Two-sided bounds on the three lowest P° levels of charges −2, −1, +3 with masses 1, 1, ∞

Particles 1, 2 and 3 have charges −2, −1, +3 and masses 1, 1, ∞, and move in continuous space. With ħ = 1,
H = p₁²/2 + p₂²/2 − 6/r₁ − 3/r₂ + 2/r₁₂,
where r₁ and r₂ are measured from particle 3.
The P° sector has L = 1 and odd parity. Its continuum starts at E∞ = −18, the 1s energy of the pair (1, 3). Enclose its lowest levels E₁ ≤ E₂ ≤ E₃, relative to the binding energies Bₖ = E∞ − Eₖ.

Bounds and the final ranges are rounded outwards (lower ends down, upper ends up). Gaps, shortfalls and percentages in the text come from the printed numbers, unless stated otherwise.

Dropping the repulsion. Removing the positive term 2/r₁₂ lowers every level and leaves the hydrogenic energies −18/n₁² − 4.5/n₂², of which those with both particles above 1s lie in the continuum. So E₁ ≥ −19.12500 (1s2p), E₂ ≥ −18.50000 (1s3p), E₃ ≥ −18.28125 (1s4p) and E₄ ≥ −18.18000 (1s5p). Particle 1's orbital is named first. The radial functions begin 1s ∝ exp(−6r₁), 2p ∝ r₂ exp(−1.5r₂), 3p ∝ r₂(1 − 0.5r₂) exp(−r₂), 4p ∝ r₂(1 − 0.75r₂ + 0.1125r₂²) exp(−0.75r₂) and 5p ∝ r₂(1 − 0.9r₂ + 0.216r₂² − 0.0144r₂³) exp(−0.6r₂).

Bazley's projection. Part of the repulsion can be put back: summed over the lowest j of these states, Cauchy–Schwarz gives 1/r₁₂ ≥ Σ |m⟩(D⁻¹)ₘₙ⟨n| with Dₘₙ = ⟨m|r₁₂|n⟩. For 1s2p, 1s3p, 1s4p and 1s5p,
D ≈ [1.69, −0.585, −0.244, −0.147; −0.585, 4.18, −1.25, −0.512; −0.244, −1.25, 7.67, −2.12; −0.147, −0.512, −2.12, 12.2],
2D⁻¹ ≈ [1.27, 0.208, 0.0851, 0.0388; 0.208, 0.545, 0.108, 0.0441; 0.0851, 0.108, 0.297, 0.0571; 0.0388, 0.0441, 0.0571, 0.176],
whose diagonal keeps 85%, 82%, 79% and 73% of their mean repulsions 1.49, 0.665, 0.374 and 0.240. Adding such a matrix, unrounded, to the j energies and diagonalizing gives the bounds below, for some of the j tried. States left out keep their energies, and are named in brackets where they set a bound.
j | up to | E₁ ≥ | E₂ ≥ | E₃ ≥ | E₄ ≥
1 | 1s2p | −18.50000 (1s3p) | −18.28125 (1s4p) | −18.18000 (1s5p) | −18.12500 (1s6p)
2 | 1s3p | −18.28125 (1s4p) | −18.18000 (1s5p) | −18.12500 (1s6p) | −18.12201
3 | 1s4p | −18.18000 (1s5p) | −18.12788 | −18.12500 (1s6p) | −18.09184 (1s7p)
4 | 1s5p | −18.12788 | −18.12500 (1s6p) | −18.09184 (1s7p) | −18.07032 (1s8p)
5 | 1s6p | −18.12788 | −18.09184 (1s7p) | −18.07032 (1s8p) | −18.05643
9 | 1s10p | −18.12788 | −18.05643 | −18.03720 (1s11p) | −18.03163
10 | 1s11p | −18.12788 | −18.05643 | −18.03163 | −18.03125 (1s12p)
11 | 1s12p | −18.12788 | −18.05643 | −18.03163 | −18.02663 (1s13p)
12 | 1s13p | −18.12788 | −18.05643 | −18.03163 | −18.02296 (1s14p)
13 | 1s14p | −18.12788 | −18.05643 | −18.03163 | −18.02020
14 | 1s15p | −18.12788 | −18.05643 | −18.03163 | −18.02020

Temple and Lehmann. Take the bound on E₄ as ρ = −18.0202. No level lies between E₃ and ρ, so (H − E₃)(H + 18.0202) ≥ 0. Any ψ with ⟨H⟩ < −18.0202 and variance σ² then gives E₃ ≥ ⟨H⟩ − σ²/(−18.0202 − ⟨H⟩). Temple's bound uses the third Rayleigh–Ritz function, and Lehmann's the function that maximizes the right-hand side, among
ψ = [w₂P(Ω) + w₁P(Ω − 2)] exp(−6r₁ − 0.19r₂) + [w₂P(Ω − 2) + w₁P(Ω − 3)] exp(−6r₁ − 1.1r₂) + [w₂P(Ω − 1) + w₁P(Ω − 2)] exp(−6.9r₁ − 6.9r₂),
where wⱼ = xⱼ + iyⱼ, and each P(n) is any polynomial of degree n in r₁, r₂, r₁₂ (absent for n < 0). For φ = w₂ exp(−6r₁ − 0.19r₂), with θᵢ the angle at particle i,
Hφ/φ ≈ −18.018 − 2.62/r₂ + 2/r₁₂,
[H, r₁₂]φ/φ ≈ −3/r₁₂ + 6 cos θ₁ + 0.19 cos θ₂ + w₁/(w₂r₁₂),
so a factor 1 + r₁₂ cancels φ's pole at r₁₂ = 0. The table gives the Ritz upper bound, that function's variance, the two lower bounds, and the gap from Lehmann to Ritz.
Ω | terms | Ritz | σ² | Temple | Lehmann | gap/B₃ | seconds
1 | 5 | −0.059 | 108 | – | – | – | 0.01
2 | 17 | −18.0284 | 0.00104 | −18.16 | −18.0356 | 0.23 | 0.02
3 | 43 | −18.03087 | 8.17e-4 | −18.108 | −18.03174 | 0.028 | 0.07
4 | 89 | −18.03125 | 1.20e-4 | −18.043 | −18.03163 | 0.012 | 0.2
5 | 161 | −18.03128 | 7.34e-6 | −18.03195 | −18.03142 | 0.0045 | 0.9
6 | 265 | −18.0312837 | 5.97e-7 | −18.031338 | −18.031301 | 5.5e-4 | 3
Up to Ω = 1 the Ritz value exceeds −18.0202, so no lower bound is given. Interval arithmetic certifies −18.031301 ≤ E₃ ≤ −18.0312837, and the upper bound gives the scale B₃ ≈ 0.03128.

A certificate of 10 terms:
ψ = (1 − 0.455r₂ − 0.00102r₁₂ + 0.0561r₂² + 0.000165r₂r₁₂ − 0.00186r₂³ − 0.0000057r₂²r₁₂) w₂ exp(−6r₁ − 0.19r₂) + (−0.919 − 0.656r₂) w₂ exp(−6r₁ − 1.1r₂) + (−0.134) w₂ exp(−6.9r₁ − 6.9r₂)
has ⟨H⟩ ≈ −18.024396 and σ² ≈ 3.089e-5. Subtracting 3.089e-5/0.004196 gives E₃ ≥ −18.03176, which is 0.015 B₃ short of the upper bound. Refitting without each term in turn, with unrounded coefficients, multiplies the shortfall by 1.6, 2.6, 1.0, 4.7, 1.0, 8.8, 1.1, 1.7, 1.3, 1.0. With so few terms the bound is still weaker than Bazley's −18.03163.

Lehmann's bound on E₃ at Ω = 4, with other proved values of ρ, each rounded down, and its shortfall from the upper bound −18.0312837:
level that ρ bounds, and how | ρ | E₃ ≥ | shortfall/B₃
E₄, Bazley, j = 10 | −18.03125 | −18.056 | 0.79
E₄, as above | −18.0202 | −18.03163 | 0.011

Level 2. The lower bound on E₃, rounded down, now serves as ρ = −18.0314, with
ψ = [w₂P(Ω) + w₁P(Ω − 2)] exp(−6r₁ − 0.26r₂) + [w₂P(Ω − 2) + w₁P(Ω − 3)] exp(−6r₁ − 1.2r₂) + [w₂P(Ω − 1) + w₁P(Ω − 2)] exp(−6.9r₁ − 6.9r₂). Its first term has Hφ/φ ≈ −18.0338 − 2.48/r₂ + 2/r₁₂.
Ω | terms | Ritz | σ² | Temple | Lehmann | gap/B₂ | seconds
1 | 5 | −18.051 | 5.61e-4 | −18.080 | −18.069 | 0.32 | 0.01
2 | 17 | −18.0551 | 0.00160 | −18.123 | −18.0580 | 0.052 | 0.04
3 | 43 | −18.05561 | 4.70e-4 | −18.076 | −18.05592 | 0.0056 | 0.1
4 | 89 | −18.05563 | 5.80e-5 | −18.0581 | −18.05586 | 0.0041 | 0.4
5 | 161 | −18.055633 | 6.07e-6 | −18.05589 | −18.055723 | 0.0016 | 1
6 | 265 | −18.0556331 | 5.15e-7 | −18.055655 | −18.0556432 | 1.8e-4 | 4
At Ω = 2, by the unrounded values, Lehmann gives up about 0.013 in ⟨H⟩ to cut σ² from 0.00160 to 1.73e-4. So −18.0556432 ≤ E₂ ≤ −18.0556331, and the upper bound gives the scale B₂ ≈ 0.05563.

A certificate of 9 terms:
ψ = (1 − 0.47r₂ + 0.016r₁r₂ − 0.016r₁r₁₂ + 0.0045r₂³ − 0.0017r₁r₂² + 0.0017r₁r₂r₁₂) w₂ exp(−6r₁ − 0.26r₂) + (−0.94 − 0.66r₂) w₂ exp(−6r₁ − 1.2r₂)
has ⟨H⟩ ≈ −18.038902 and σ² ≈ 1.28e-4. Subtracting 1.28e-4/0.007502 gives E₂ ≥ −18.05597, which is 0.0061 B₂ short of the upper bound. Refitted without each term in turn, the shortfall grows by factors of 1.5, 4.1, 1.3, 1.3, 33, 1.3, 1.3, 1.6, 1.2.

What mattered for E₂. With the space at Ω = 4 restricted in one way at a time, the unrounded bounds lie this far from the unrounded Ritz value at Ω = 6, in units of B₂:
restriction | terms | Ritz above | Lehmann below
full space | 89 | 1.5e-5 | 0.0039
without exp(−6r₁ − 1.2r₂) | 75 | 3.0e-4 | 0.0048
without exp(−6.9r₁ − 6.9r₂) | 59 | 8.4e-5 | 0.0046
no r₁₂ in P | 46 | 6.8e-4 | 0.0066
even powers of r₁₂ in P | 59 | 2.0e-4 | 0.0049
P linear in r₁₂ | 72 | 2.2e-5 | 0.0043
P quadratic in r₁₂ | 84 | 1.6e-5 | 0.0040
only the factor w₂ | 65 | 4.7e-5 | 0.0043
exact cusps for each factor and exponential | 51 | 0.0086 | 0.0051

Level 1. The lower bound on E₂, rounded down, now serves as ρ = −18.0557, with
ψ = [w₂P(Ω) + w₁P(Ω − 2)] exp(−6r₁ − 0.85r₂) + [w₂P(Ω − 1) + w₁P(Ω − 2)] exp(−6.9r₁ − 6.9r₂). Its first term has Hφ/φ ≈ −18.361 − 1.3/r₂ + 2/r₁₂.
Ω | terms | Ritz | σ² | Temple | Lehmann | gap/B₁ | seconds
0 | 1 | −18.0643 | 0.0617 | −25.3 | −25.3 | 58 | 0.01
1 | 5 | −18.1159 | 0.0120 | −18.32 | −18.24 | 0.99 | 0.01
2 | 16 | −18.1237 | 0.00553 | −18.206 | −18.148 | 0.19 | 0.04
3 | 38 | −18.1250 | 0.00133 | −18.145 | −18.1305 | 0.044 | 0.1
4 | 75 | −18.12521 | 2.95e-4 | −18.1295 | −18.12620 | 0.0079 | 0.3
5 | 131 | −18.125236 | 3.59e-5 | −18.12576 | −18.12538 | 0.0012 | 0.9
6 | 210 | −18.1252386 | 5.73e-6 | −18.125322 | −18.125256 | 1.4e-4 | 2
At Ω = 2, by the unrounded values, Lehmann gives up about 6.5e-4 in ⟨H⟩ to cut σ² from 0.00553 to 0.00164. So −18.125256 ≤ E₁ ≤ −18.1252386, and the upper bound gives the scale B₁ ≈ 0.1252.

A certificate of 8 terms:
ψ = (1 + 0.57r₂ + 0.082r₁₂ − 0.11r₁r₂ + 0.11r₁r₁₂ − 0.0085r₁₂² + 0.04r₂³) w₂ exp(−6r₁ − 0.85r₂) + (8r₂r₁₂) w₂ exp(−6.9r₁ − 6.9r₂)
has ⟨H⟩ ≈ −18.1237 and σ² ≈ 0.00124. Subtracting 0.00124/0.068 gives E₁ ≥ −18.142, which is 0.13 B₁ short of the upper bound. Refitted without each term in turn, the shortfall grows by factors of 2.9, 2.3, 1.3, 1.3, 1.3, 1.2, 4.0, 1.3. With so few terms the bound is still weaker than Bazley's −18.12788.

Where the slack in E₁ is. By quadrature, each range of the larger distance holds these shares of the Ritz function's probability and variance:
max(r₁, r₂) | probability at Ω = 4 | σ² at Ω = 2 | σ² at Ω = 4
below 0.08 | < 0.1% | 2.7% | 6.5%
0.08 to 0.6 | < 0.1% | 63.3% | 67.1%
0.6 to 5 | 56.3% | 29.6% | 20.8%
5 to 10 | 41.0% | 3.8% | 3.3%
above 10 | 2.7% | 0.6% | 2.3%

Bazley's slack. At j = 14, with an eigenvector of about 0.802 1s3p − 0.514 1s2p − 0.304 1s4p + 0.016 1s5p + …, the bound E₁ ≥ −18.12788 falls short of the best upper bound by 0.021 B₁. By the unrounded bounds, adding the single state 2s2p recovers 0.75% of the shortfall, 2p2s 10%, 2p3s 1.3%, 2p3d 16% and 3s2p 0.074%. Adding 2s3p recovers under 0.001%. These gains needn't add, and these states together recover 27%.

What follows. Far out, particle 2 feels −1/r, so B = 0.5/ν² defines an effective quantum number ν. The last 3 columns show how far each lower bound falls short of the best upper one, divided by that level's scale.
k | Bₖ | ν | no repulsion | Bazley | Lehmann
1 | 0.1252386 to 0.1252560 | 1.9979 to 1.9981 | 8.0 | 0.021 | 1.4e-4
2 | 0.0556331 to 0.0556432 | 2.9976 to 2.9980 | 8.0 | 0.014 | 1.8e-4
3 | 0.0312837 to 0.0313010 | 3.996 to 3.998 | 8.0 | 0.011 | 5.5e-4